Two-dimensional H in a harmonic well and in an electric field of 150: a lower bound from the local energy, built term by term

An electron moves in the xz plane at distance r from a nucleus of charge 1 fixed at the origin. A harmonic trap centred on the origin has frequency 30 along z and 0 across. An electric field of 150 is parallel to z. E is the ground-state energy. In atomic units
  H = −∇²/2 + V, with V = −1/r + 150z + 450z².
A large variational calculation gives E ≈ −1.10561 (computed). The task is to prove a lower bound without a basis set.

The configurations are |z| ≤ r. The lowest state is unique and has no nodes, so it is a function of r and z. With Δ = ∇²,
  |∇r|² = 1, |∇z|² = 1, ∇r·∇z = z/r, Δr = 1/r, Δz = 0.

The local energy of φ = exp(−S) is
  W = Hφ/φ = V + ΔS/2 − |∇S|²/2.
For any state ψ of this form, integration by parts gives ⟨ψ|H − W|ψ⟩ = ∫|∇ψ − ψ∇φ/φ|²/2 ≥ 0, so E ≥ inf W (Barta's inequality). Here S must be finite inside the region. It may have cusps, but no kink across a line, which would add a delta function to W. W is concave in the coefficients of S, so optimizing them is a convex problem with one constraint for each configuration, and only a few constraints are active. Adding a multiple of f to S changes W at the rate Δf/2 − ∇S·∇f. It can raise the best bound by at most its coefficient times the sum of these rates, weighted by the active constraints' Lagrange multipliers. Limits are for ε → 0⁺. Where W diverges, the constraint is that its leading coefficient is not negative, and the rates are those of that coefficient. The rates use the printed coefficients. Multipliers and optimized values are only computed. The multipliers add up to 1, apart from those where W diverges, and negligible ones are left out. “Proved” means that W ≥ the bound, with its denominators cleared, was verified rigorously for all configurations by Bernstein subdivision. Proved bounds are rounded down, and the gaps and their percentages come from the bounds and E as printed.

Start with S = αr + βz, for which
  W = (α − 2)/(2r) − α²/2 − β²/2 − αβz/r + 150z + 450z².
With β = 0 and α = 2, E ≥ −14.6 is proved, which leaves a gap of 13 to the computed E.
At the optimum, the active constraints are:
  (1) r = 1/ε + 0.17, z = −0.17 (far away, at 90° to +z): W → −α²/2 − β²/2 − 2499/200, multiplier 1
  (2) r = ε, z = 0 (at the origin, at 90° to +z): εW → α/2 − 1, multiplier 4
Constraint (1) lies on r = 1/ε + ℓ, z = −ℓ for some ℓ, where
  W → −α²/2 − β²/2 − 150ℓ + 450ℓ².

Each new term comes from a scan of simple ones, with constants sized from the variational wave function. Every candidate in turn is added, with all the coefficients roughly optimized, and one is picked by how much of the gap it closes, with a penalty for a long Δf. The other candidates shown are sampled afterwards, favouring those that gain, but leaving out any that beat it or nearly tie. Pairs of the candidates shown are tried too, though some may be skipped. A pair is kept only if it looks clearly better than those tried that include the term picked and have no tiny coefficient. The search also tries dropping a term that it added earlier, or changing any constant in it. These tries are reported only when they are adopted.

Round 1. About 50 candidates are tried for a term γf, including these:
  f = ln(0.1 + z²), Δf = 2/(0.1 + z²) − 4z²/(0.1 + z²)².
  f = ln(0.2 + r + z), Δf = 1/(r(0.2 + r + z)) − 2/(0.2 + r + z)² − 2z/(r(0.2 + r + z)²).
  f = ln(0.01 + z²), Δf = 2/(0.01 + z²) − 4z²/(0.01 + z²)².
  f = ln(0.05 + r + z), Δf = 1/(r(0.05 + r + z)) − 2/(0.05 + r + z)² − 2z/(r(0.05 + r + z)²).
With all the coefficients optimized again:
  f | rates at (1), (2) | weighted sum | best γ | bound
  ln(0.1 + z²) | 4.3, 0 | 4.3 | 1.4 | −9.8
  ln(0.2 + r + z) | 0, 2.5 | 10 | 0.047 | −14.3
  ln(0.01 + z²) | −12, 0 | −12 | −0.095 | −13.4
  ln(0.05 + r + z) | 0, 10 | 40 | 0.014 | −14.2
Keep ln(0.1 + z²), so that S = αr + βz + γ ln(0.1 + z²).
With γ = 1.4, β = 4.2 and α = 2, E ≥ −10 is proved, which leaves a gap of 8.9.
At the optimum, the active constraints are:
  (1) r = 1/ε + 0.22, z = −0.22 (far away, at 90° to +z): multiplier 0.68
  (2) r = 0.23, z = −0.23 (along −z): multiplier 0.26
  (3) r = 0.11, z = 0.11 (along +z): multiplier 0.06
  (4) r = ε, z = 0 (at the origin, at 90° to +z): εW → α/2 − 1, multiplier 3.2
Constraint (2) lies on r = ℓ, z = −ℓ for some ℓ, where
  W = (α − 2)/(2ℓ) − 150ℓ + 450ℓ² + γ/(0.1 + ℓ²) − 2γℓ²/(0.1 + ℓ²)² − (α − β + 2γℓ/(0.1 + ℓ²))²/2.

Round 2. About 45 candidates are tried for a term δf, including these:
  f = z³/(1 + r), Δf = 6z/(1 + r) − 7z³/(r(1 + r)²) + 2z³/(1 + r)³.
  f = z²/(0.3 + r)², Δf = 2/(0.3 + r)² − 10z²/(r(0.3 + r)³) + 6z²/(0.3 + r)⁴.
  f = ln(0.05 + z²), Δf = 2/(0.05 + z²) − 4z²/(0.05 + z²)².
  f = r²/(0.1 + r), Δf = 4/(0.1 + r) − 5r/(0.1 + r)² + 2r²/(0.1 + r)³.
  f = z²/(0.1 + r)², Δf = 2/(0.1 + r)² − 10z²/(r(0.1 + r)³) + 6z²/(0.1 + r)⁴.
  f = ln(0.3 + r² − z²), Δf = 2/(0.3 + r² − z²) − 4r²/(0.3 + r² − z²)² + 4z²/(0.3 + r² − z²)².
With all the coefficients optimized again:
  f | rates at (1), (2), (3), (4) | weighted sum | best δ | bound
  z³/(1 + r) | 0, −0.20, −0.019, 0 | −0.053 | −6.9 | −9.7
  z²/(0.3 + r)² | 0, −4.0, −9.3, 0 | −1.6 | no gain (meaning under about 1% of what is left to gain)
  ln(0.05 + z²) | 0.38, −9.3, −22, 0 | −3.5 | −1.3 | −6.2
  r²/(0.1 + r) | −2, 0.43, −2.3, 0 | −1.4 | −0.23 | −9.6
  z²/(0.1 + r)² | 0, −12, −39, 0 | −5.5 | no gain
  ln(0.3 + r² − z²) | 0, 3.3, 3.3, 0 | 1.1 | no gain
Keep ln(0.05 + z²), so that S = αr + βz + γ ln(0.1 + z²) + δ ln(0.05 + z²).
With δ = −1.3, γ = 3.3, β = 4 and α = 2.2, E ≥ −6.4 is proved, which leaves a gap of 5.3.
At the optimum, the active constraints are:
  (1) r = 0.257, z = −0.257 (along −z): multiplier 0.61
  (2) r = 1/ε + 0.06, z = −0.06 (far away, at 90° to +z): multiplier 0.29
  (3) r = 0.03, z = 0.03 (along +z): multiplier 0.1
Constraint (3) lies on r = ℓ, z = ℓ for some ℓ, where
  W = (α − 2)/(2ℓ) + 150ℓ + 450ℓ² + γ/(0.1 + ℓ²) − 2γℓ²/(0.1 + ℓ²)² + δ/(0.05 + ℓ²) − 2δℓ²/(0.05 + ℓ²)² − (α + β + 2γℓ/(0.1 + ℓ²) + 2δℓ/(0.05 + ℓ²))²/2.

Round 3. Try other constants in the term ln(0.1 + z²), written as ln(k + z²):
  k = 0.02: −9.1
  k = 0.3: −5.1
  k = 0.5: −4.8
Keep k = 0.5, so that S = αr + βz + γ ln(0.5 + z²) + δ ln(0.05 + z²).
With δ = −0.3, γ = 7, β = 3.7 and α = 2.12, E ≥ −4.9 is proved, which leaves a gap of 3.8.
At the optimum, the active constraints are:
  (1) r = 0.28, z = −0.28 (along −z): multiplier 0.48
  (2) r = 1/ε + 0.09, z = −0.09 (far away, at 90° to +z): multiplier 0.36
  (3) r = 0.029, z = 0.029 (along +z): multiplier 0.16

Round 4. About 45 candidates are tried for a term ηf, including these:
  f = ln(0.01 + z²).
  f = r²/(0.3 + r), Δf = 4/(0.3 + r) − 5r/(0.3 + r)² + 2r²/(0.3 + r)³.
  f = z²/(0.5 + r²), Δf = 2/(0.5 + r²) − 12z²/(0.5 + r²)² + 8r²z²/(0.5 + r²)³.
  f = 1/(2 + r − z), Δf = −1/(r(2 + r − z)²) + 4/(2 + r − z)³ − 4z/(r(2 + r − z)³).
  f = 1/(0.2 + r − z), Δf = −1/(r(0.2 + r − z)²) + 4/(0.2 + r − z)³ − 4z/(r(0.2 + r − z)³).
  f = z³/(0.3 + r)³, Δf = 6z/(0.3 + r)³ − 21z³/(r(0.3 + r)⁴) + 12z³/(0.3 + r)⁵.
With all the coefficients optimized again:
  f | rates at (1), (2), (3) | weighted sum | best η | bound
  ln(0.01 + z²) | −33, 27, 44 | 0.92 | no gain
  r²/(0.3 + r) | −1.1, −2.1, 4.4 | −0.58 | −0.87 | −4.4
  z²/(0.5 + r²) | −2.8, 0, 1.2 | −1.2 | −1.6 | −3.7
  1/(2 + r − z) | 1.15, 0, −4.31 | −0.14 | −2.4 | −4.6
  1/(0.2 + r − z) | 19, 0, −430 | −60 | −0.036 | −3.5
  z³/(0.3 + r)³ | 3.4, 0, 1.3 | 1.8 | 1.3 | −3.6
Keep 1/(0.2 + r − z), so that S = αr + βz + γ ln(0.5 + z²) + δ ln(0.05 + z²) + η/(0.2 + r − z).
With η = −0.03, δ = −0.3, γ = 8, β = 4.57 and α = 1.7, E ≥ −3.6 is proved, which leaves a gap of 2.5.
At the optimum, the active constraints are:
  (1) r = 0.266, z = −0.266 (along −z): multiplier 0.56
  (2) r = 0.069, z = 0.014 (at 78° to +z): multiplier 0.25
  (3) r = 1/ε + 0.06, z = −0.06 (far away, at 90° to +z): multiplier 0.19

Round 5. Try other constants in the term ln(0.05 + z²), written as ln(k + z²):
  k = 0.01: −4.26
  k = 0.02: −4.01
  k = 0.1: −3.08
  k = 0.3: −2.56
Keep k = 0.3, so that S = αr + βz + γ ln(0.5 + z²) + δ ln(0.3 + z²) + η/(0.2 + r − z).
With η = −0.04, δ = −12, γ = 25.43, β = 4.48 and α = 1.52, E ≥ −2.59 is proved, which leaves a gap of 1.5.
At the optimum, the active constraints are:
  (1) r = 0.306, z = −0.306 (along −z): multiplier 0.35
  (2) r = 0.068, z = 0.013 (at 79° to +z): multiplier 0.26
  (3) r = 1/ε + 0.09, z = −0.09 (far away, at 90° to +z): multiplier 0.24
  (4) r = 0.16, z = −0.16 (along −z): multiplier 0.15

Round 6. About 45 candidates are tried for a term ζf, including these:
  f = z³/(1 + r)³, Δf = 6z/(1 + r)³ − 21z³/(r(1 + r)⁴) + 12z³/(1 + r)⁵.
  f = z³/(0.1 + r), Δf = 6z/(0.1 + r) − 7z³/(r(0.1 + r)²) + 2z³/(0.1 + r)³.
  f = z³/r², Δf = 6z/r² − 8z³/r⁴.
  f = ln(0.3 + r² − z²).
With all the coefficients optimized again:
  f | rates at (1), (2), (3), (4) | weighted sum | best ζ | bound
  z³/(1 + r)³ | 0.34, 0.030, 0, −0.13 | 0.11 | 4.3 | −2.24
  z³/(0.1 + r) | 1.7, 0.22, 0, −0.51 | 0.58 | 0.79 | −2.26
  z³/r² | 8.0, 7.6, 0, 7.3 | 5.9 | 0.028 | −2.47
  ln(0.3 + r² − z²) | 3.3, 2.3, 0, 3.3 | 2.2 | 0.48 | −2.10
Keep ln(0.3 + r² − z²), so that S = αr + βz + γ ln(0.5 + z²) + δ ln(0.3 + z²) + η/(0.2 + r − z) + ζ ln(0.3 + r² − z²).
With ζ = 0.48, η = −0.05, δ = −9, γ = 21.52, β = 4.84 and α = 1.24, E ≥ −2.14 is proved, which leaves a gap of 1.0.

In all, S = 1.24r + 4.84z + 21.52 ln(0.5 + z²) − 9 ln(0.3 + z²) − 0.05/(0.2 + r − z) + 0.48 ln(0.3 + r² − z²)
gives E ≥ −2.14. The gap is 7.7% of the first one. Optimized, all the terms give −2.10, and leaving out one that was added earlier would give:
  without ln(0.5 + z²): −5.1
  without ln(0.3 + z²): −3.9
  without 1/(0.2 + r − z): −4.1